Certifying the spin gap of [8]dendralene in the Hubbard model

The molecule is C₁₆H₁₈, with the SMILES C=CC(=C)C(=C)C(=C)C(=C)C(=C)C(=C)C=C. Its 16 carbons, numbered in that order, have one π orbital each, and the 15 bonds are 1–2–3–4, 5–6, 7–8, 9–10, 11–12, 13–14, 15–16, 3–5, 5–7, 7–9, 9–11, 11–13 and 13–15. The Hamiltonian is H = −t Σ hᵢⱼ + U Σ nᵢ↑nᵢ↓, where hᵢⱼ = Σσ (c†ᵢσ cⱼσ + h.c.) hops along a bond. Here t = 1 and U = 2, so energies are in units of t.

For 16 π electrons in this finite lattice model, E(M) is the lowest energy with Sᶻ = M, that is, with total spin at least M. Is the ground state a singlet, and by what margin?

Bounds are rounded outwards (lower ones down, upper ones up). Gaps and percentages come from the rounded numbers.

The Hückel levels are ±2.3119, ±2.0257, ±1.6180, ±1.1886, ±0.8413, ±0.6180, ±0.4936 and ±0.4325, so 16 free electrons close a shell below a gap of 0.8650. Atoms 1, 3, 6, 7, 10, 11, 14 and 15 form one sublattice, against eight in the other, so Lieb's theorem gives S = 0, but not the size of the gap.

Free electrons have −19.06 at M = 0 and −18.19 at M = 1. With the interaction, matrix-product states of bond dimension 200 give E(0) ≤ −12.576 and E(1) ≤ −11.999.

The trial states suggest Δ = E(1) − E(0) ≈ 0.577, but a positive lower bound on Δ needs a lower bound on E(1) above −12.576. We minimize ⟨H⟩ over moments for which ⟨A†B⟩ is a positive semidefinite matrix, and verify the dual solution in interval arithmetic. The sector enters as ⟨A†Z⟩ = 0 for Z = Σnᵢ − 16 and, for M = 1, the total Sᶻ − 1. Moments are averaged over particle–hole conjugation and the twofold symmetry of H. Rung 0 draws A and B from 1, cᵢσ, nᵢ, nᵢ↑nᵢ↓, cᵢ↑cᵢ↓ and the spins Sᵢ, and each later rung adds a family, all together with adjoints, spin-rotated images and i ↔ j.

rung | added | moments | seconds | E(0) ≥ | E(1) ≥ | Δ ≥ | Δ ≤
0 | – | 300 and 520 | 0.4 | −19.060 | −18.195 | −5.619 | 7.061
1 | nᵢ↓cᵢ↑ on the 16 atoms | 392 and 704 | 0.6 | −13.145 | −12.848 | −0.272 | 1.146
2 | Sᶻᵢcⱼ↑ + S⁻ᵢcⱼ↓ on the 15 bonds | 704 and 1351 | 2.6 | −12.786 | −12.379 | 0.197 | 0.787
3 | Sᶻᵢcₖ↑ + S⁻ᵢcₖ↓ on the 20 pairs i, k two bonds apart | 1435 and 2846 | 15 | −12.673 | −12.297 | 0.279 | 0.674
4 | nᵢcⱼ↑ on the 15 bonds | 2129 and 4295 | 58 | −12.667 | −12.256 | 0.320 | 0.668

Rung 2 is the first to prove Δ > 0, and the last bracket is 60% as wide as the expected gap. So the ground state is a singlet, and these bounds put every other spin at least 0.320 higher. The differences of each rung's two lower bounds, 0.297, 0.407, 0.376 and 0.411 from rung 1 on, are only estimates. At rung 2, a rotation-invariant mixture with only ⟨S²⟩ ≥ 2 has 704 moments and gives E(1) ≥ −12.786, a loss of 0.407.

Some uncertified moments at rung 4, beside the symmetry-averaged trial states', are:

moment | M = 0, optimum | M = 0, trial | M = 1, optimum | M = 1, trial
⟨Sᶻ₁⟩ | 0.000 | 0.000 | 0.042 | 0.021
⟨Sᶻ₂⟩ | 0.000 | 0.000 | 0.005 | 0.001
⟨Sᶻ₃⟩ | 0.000 | 0.000 | 0.013 | 0.008
⟨Sᶻ₄⟩ | 0.000 | 0.000 | 0.123 | 0.083
⟨Sᶻ₅⟩ | 0.000 | 0.000 | 0.014 | 0.015
⟨Sᶻ₆⟩ | 0.000 | 0.000 | 0.148 | 0.153
⟨Sᶻ₇⟩ | 0.000 | 0.000 | 0.013 | 0.020
⟨Sᶻ₈⟩ | 0.000 | 0.000 | 0.142 | 0.199
⟨h₁₂⟩ | 1.634 | 1.648 | 1.561 | 1.615
⟨h₂₃⟩ | 0.800 | 0.778 | 0.871 | 0.808
⟨h₃₄⟩ | 1.480 | 1.513 | 1.300 | 1.379
⟨h₃₅⟩ | 0.762 | 0.727 | 0.862 | 0.815
⟨h₅₆⟩ | 1.487 | 1.527 | 1.274 | 1.274
⟨h₅₇⟩ | 0.767 | 0.733 | 0.865 | 0.871
⟨h₇₈⟩ | 1.485 | 1.525 | 1.282 | 1.195
⟨h₇₉⟩ | 0.765 | 0.732 | 0.858 | 0.890

For other values of U the first rungs give these lower bounds on Δ.

U | E(0) ≤ | E(1) ≤ | difference | rung 1 | rung 2
1 | −15.447 | −14.729 | 0.718 | 0.279 | 0.506
4 | −8.658 | −8.270 | 0.388 | −0.948 | −0.208
8 | −4.973 | −4.753 | 0.220 | −1.160 | −0.391
16 | −2.592 | −2.478 | 0.114 | −0.829 | −0.284